A waveguide of width 5 with one bulge

x | 0 | 1 | 7 | 10 | 13 | 14 | 20 | 26
ceiling | 5 | 4 | 7 | 10 | 8 | 8 | 6 | 5
floor | 0 | 0 | 0 | 0 | 0 | 0 | 0 | 0

Two hard walls run straight between these heights, and level beyond them. Bound the eigenvalues λₙ of −∇² below the continuum.

Bounds are rounded outwards (lower ones down, upper ones up), and all levels with the potential V are rounded down. Gaps and percentages come from the printed numbers.

The continuum's edge is π²/25 = 0.3947842. A cross-section of width w costs at least V = π²/w², so the lowest level of −f″ + Vf is a lower bound. Trial states f(x) times the local transverse ground state instead see W = V + (π²(a² + ab + b²)/3 + (a − b)²/4)/w², where a and b are the floor's and ceiling's slopes. So every level of −f″ + Wf is an upper bound (Born–Huang).

x | w | a, b | Ww²
0 to 1 | 5 to 4 | 0, −1 | 4π²/3 + 1/4 = 13.41
1 to 7 | 4 to 7 | 0, 1/2 | 13π²/12 + 1/16 = 10.75
7 to 10 | 7 to 10 | 0, 1 | 4π²/3 + 1/4 = 13.41
10 to 13 | 10 to 8 | 0, −2/3 | 31π²/27 + 1/9 = 11.44
13 to 14 | 8 | 0, 0 | π² = 9.870
14 to 20 | 8 to 6 | 0, −1/3 | 28π²/27 + 1/36 = 10.26
20 to 26 | 6 to 5 | 0, −1/6 | 109π²/108 + 1/144 = 9.968

At the energy edge − κ², the solution that decays on the left starts with f′/f = κ. By Sturm, a level lies lower exactly if f has a node or ends with f′/f < −κ. In unit steps, integrate with each step's least V at κ = 0.48, and with its largest W at κ = 0.42. The integration carries unrounded values.

to x | w there | least V | f′/f | largest W | f′/f
1 | 4 | 0.395 | 0.480 | 0.838 | 0.694
2 | 9/2 | 0.487 | 0.538 | 0.672 | 0.679
3 | 5 | 0.395 | 0.502 | 0.531 | 0.596
4 | 11/2 | 0.326 | 0.444 | 0.430 | 0.510
5 | 6 | 0.274 | 0.385 | 0.356 | 0.431
6 | 13/2 | 0.234 | 0.329 | 0.299 | 0.359
7 | 7 | 0.201 | 0.276 | 0.255 | 0.291
8 | 8 | 0.154 | 0.208 | 0.274 | 0.269
9 | 9 | 0.122 | 0.136 | 0.210 | 0.205
10 | 10 | 0.099 | 0.061 | 0.166 | 0.125
11 | 28/3 | 0.099 | −0.006 | 0.131 | 0.031
12 | 26/3 | 0.113 | −0.059 | 0.152 | −0.035
13 | 8 | 0.131 | −0.098 | 0.179 | −0.078
14 | 8 | 0.154 | −0.120 | 0.154 | −0.156
15 | 23/3 | 0.154 | −0.148 | 0.175 | −0.238
16 | 22/3 | 0.168 | −0.169 | 0.191 | −0.351
17 | 7 | 0.184 | −0.180 | 0.209 | −0.554
18 | 20/3 | 0.201 | −0.175 | 0.231 | −1.210
19 | 19/3 | 0.222 | −0.142 | 0.256 | node
20 | 6 | 0.246 | −0.073 | 0.285 | –
21 | 35/6 | 0.274 | 0.035 | 0.293 | –
22 | 17/3 | 0.290 | 0.151 | 0.310 | –
23 | 11/2 | 0.307 | 0.251 | 0.330 | –
24 | 16/3 | 0.326 | 0.327 | 0.350 | –
25 | 31/6 | 0.347 | 0.382 | 0.373 | –
26 | 5 | 0.370 | 0.423 | 0.399 | –

The first ends above −0.48 with no node, so no level is below 0.1643. The second has a node, so λ₁ ≤ 0.2184. These and finer steps give these levels, where with V only the first is a bound:

step | levels with V | with W
1 | 0.1664, 0.2665, 0.3534 | 0.2094, 0.3123, 0.39090
1/4 | 0.1735, 0.2754, 0.3633 | 0.2000, 0.3007, 0.3827
1/32 | 0.1757, 0.2781, 0.3662 | 0.1975, 0.2975, 0.3800

Cutting off a lead 1.5 widths down with a Robin wall of coefficient κ leaves a tail that costs at least its threshold minus κ². So λₙ is at least the smaller of that and the cut region's n-th level, which finite elements bound by Lehmann–Goerisch. The same functions, with tails that decay at the rate κ, give upper bounds. Binding is the edge minus the upper bound.

n | κ | lower | upper | binding/edge | gap/binding
1 | 0.4551 | 0.187547 | 0.187548 | 52.5% | 0.00048%
2 | 0.3236 | 0.289988 | 0.289989 | 26.5% | 0.00095%
3 | 0.1451 | 0.373700 | 0.373703 | 5.34% | 0.014%

Neumann cuts at x = 0 and 26 leave level 4 at or above 0.4382, so exactly three levels lie below the edge. Of the binding energies of the first three, in steps of 1/32, V gives 106%, 111% and 136%, and W gives 95%, 93% and 70%.